Free energy of the hard-core lattice gas on a two-dimensional net with coordination 3, 4 and 5

The infinite net has sites A, B, C and D in each cell (x,y). The bonds are A–C, A–C(0,−1), A–D, A–D(0,−1), B–B(0,1), B–C, B–D(−1,0), D–D(0,1) and their translates, where a bare letter means cell 0. Each site holds n = 0 or 1 particles. The Boltzmann weight has a factor (1 − nᵢnⱼ) for each bond and 2^nᵢ for each site. Z sums these weights on a box of N sites with free boundaries. Bound p = lim (ln Z)/N, which is −βf per site.

Bounds are rounded outwards (lower ones down, upper ones up). Gaps and percentages come from the printed numbers.

Label sublattices by y mod 2, and give the states 0, 1 independent probabilities (1, 0) on A, B and D₁; (1/3, 2/3) on C and D₀, which breaks no exclusion. By Gibbs–Bogoliubov, p is at least any state's entropy plus its mean log weight, here 0.2387 + (1/4) ln 2, so p ≥ 0.4119.

Order the sites by y, then x, then letter, and write the weight as a product of one factor W per site, which depends on that site and on a few earlier ones, its shield. Summing over the last site turns its W into a number R(shield), and so on backwards, so each site multiplies Z by between min R and max R. Moving a positive factor from some sites in one W to their translates in another leaves p unchanged, and can make R more even. Each site is numbered 0, and its shield 1, 2, … is the first k of its list.
A: D(0,−1), C(0,−1), B(1,−1), D(−1,0), B(0,−1), D(1,−1), C(1,−1), C(−1,0), B(2,−1), B(−1,0)
B: D(−1,0), B(0,−1), A, D(0,−1), C(−1,0), B(1,−1), B(−1,0), D(−2,0), D(1,−1), C(1,−1)
C: B, A, D(0,−1), B(1,−1), D(−1,0), D(1,−1), C(1,−1), C(−1,0), B(2,−1), B(−1,0)
D: A, D(0,−1), C, B(1,−1), D(1,−1), B, C(1,−1), D(−1,0), B(2,−1), C(−1,0)
States that break an exclusion within the shield cannot occur, and are left out.

With nothing moved, only the sites that interact with site 0 matter.
A: W = (1 − n₀n₁)(1 − n₀n₂) · 2^n₀, so R(00) = 1 + 2 = 3, R(01) = R(10) = R(11) = 1.
B: W = (1 − n₀n₁)(1 − n₀n₂) · 2^n₀, so R(00) = 1 + 2 = 3, R(01) = R(10) = R(11) = 1.
C: W = (1 − n₀n₁)(1 − n₀n₂) · 2^n₀, so R(00) = 1 + 2 = 3, R(01) = R(10) = R(11) = 1.
D: With the exclusion already obeyed on 1–2, W = (1 − n₀n₁)(1 − n₀n₂) · 2^n₀, so R(00) = 1 + 2 = 3, R(01) = R(10) = 1.
Hence 1 × 1 × 1 × 1 ≤ e^(4p) ≤ 3 × 3 × 3 × 3, and 0.000 ≤ p ≤ 1.099.

At k = 2, move factors from 2 of A to 0 of C; 1 of A to 0 of D; 2 of B to 0 of B; 1 of B to 0 of D; 2 of C to 0 of A; 1 of C to 0 of B; 1 of D to 0 of A and 2 of D to 0 of D.
A: W = (1 − n₀n₁)(1 − n₀n₂) · 2^n₀ · (4/3)^(n₁ + n₂) · (5/8)^n₀ · (3/5)^n₀, so R(00) = 1 + 3/4 = 7/4, R(01) = R(10) = 4/3, R(11) = 16/9.
B: W = (1 − n₀n₁)(1 − n₀n₂) · 2^n₀ · (3/4)^(n₀ − n₁ − n₂) · (5/8)^n₀, so R(00) = 1 + 15/16 = 31/16, R(01) = R(10) = 4/3, R(11) = 16/9.
C: W = (1 − n₀n₁)(1 − n₀n₂) · 2^n₀ · (3/4)^n₀ · (8/5)^(n₁ + n₂), so R(00) = 1 + 3/2 = 5/2, R(01) = R(10) = 8/5, R(11) = 64/25.
D: With the exclusion already obeyed on 1–2, W = (1 − n₀n₁)(1 − n₀n₂) · 2^n₀ · (3/4)^(2n₀) · (5/3)^(−n₀ + n₁ + n₂), so R(00) = 1 + 27/40 = 67/40, R(01) = R(10) = 5/3.
Hence 4/3 × 4/3 × 8/5 × 5/3 ≤ e^(4p) ≤ 16/9 × 31/16 × 64/25 × 67/40, and 0.389 ≤ p ≤ 0.674.

At k = 3, move factors from 2 of B to 0 of B; 1 of B to 0 of D; 2 of C to 0 of A; 1 of C to 0 of B; 1 of D to 0 of A; 2 of D to 0 of D and 1,2 of C to 0,3 of B.
A: With the exclusion already obeyed on 1–3, W = (1 − n₀n₁)(1 − n₀n₂) · 2^n₀ · (1/3)^n₀ · (4/7)^n₀, so R(000) = R(001) = 1 + 8/21 = 29/21, and otherwise R = 1.
B: W = (1 − n₀n₁)(1 − n₀n₂) · 2^n₀ · (5/8)^(n₀ − n₂) · (7/5)^n₁ · (1/3)^(n₀ − n₀n₃), so R(000) = 1 + 5/12 = 17/12, R(001) = 1 + 5/4 = 9/4, R(010) = R(011) = 8/5, R(100) = R(101) = 7/5, R(110) = R(111) = 56/25.
C: With the exclusion already obeyed on 2–3, W = (1 − n₀n₁)(1 − n₀n₂) · 2^n₀ · 3^(n₁ − n₁n₂ + n₂), and R = 1 + 2 = 3 always.
D: With the exclusion already obeyed on 1–2 and 1–3, W = (1 − n₀n₁)(1 − n₀n₂) · 2^n₀ · (5/7)^n₀ · (7/4)^(−n₀ + n₁ + n₂), so R(000) = R(001) = 1 + 40/49 = 89/49, R(010) = R(011) = R(100) = 7/4.
Hence 1 × 7/5 × 3 × 7/4 ≤ e^(4p) ≤ 29/21 × 9/4 × 3 × 89/49, and 0.498 ≤ p ≤ 0.708.

Next, arbitrary moved factors are optimized for each side separately, the lower one by a local search. The upper bound is then the Markov entropy decomposition, which replaces the entropy per site by that of a site given its shield. Gaps are relative to Δ ≈ 0.568, the midpoint of the best bounds.
k | shield states | p ≥ | p ≤ | gap/Δ | time
2 | 15 | 0.536 | 0.640 | 18% | 0.1 s
3 | 25 | 0.547 | 0.599 | 9.2% | 0.07 s
4 | 42 | 0.553 | 0.584 | 5.5% | 0.07 s
5 | 73 | 0.562 | 0.574 | 2.1% | 0.07 s
6 | 132 | 0.5646 | 0.5714 | 1.2% | 0.09 s
7 | 210 | 0.5666 | 0.5695 | 0.51% | 0.1 s
8 | 384 | 0.5674 | 0.5687 | 0.23% | 0.2 s
9 | 626 | 0.56761 | 0.56843 | 0.14% | 0.4 s
10 | 1,010 | 0.56783 | 0.56812 | 0.051% | 1 s

The Bethe approximation, 0.5723, lies 0.74% of Δ above the best upper bound. At k = 8, the upper bound is 1.099 with nothing moved, 0.6393 with one-site factors, 0.5713 with pairs, 0.5688 with triples and 0.5687 with four-site factors, as with all factors.

The local distribution that attains the k = 10 upper bound has, uncertified, ⟨nᵢ⟩ = 0.261, against 0.250 in the product state. With the weight 2^(nᵢ) changed to w^(nᵢ), w = 40/21 gives p ≤ 0.55548 and w = 21/10 gives p ≤ 0.58090. As p is convex in ln w, with slope ⟨nᵢ⟩, chords to p ≥ 0.56783 prove 0.253 ≤ ⟨nᵢ⟩ ≤ 0.268, averaged over sites. For the entropy s = p − ⟨nᵢ⟩ ln(2) that means 0.382 ≤ s ≤ 0.393, out of ln 2 = 0.693.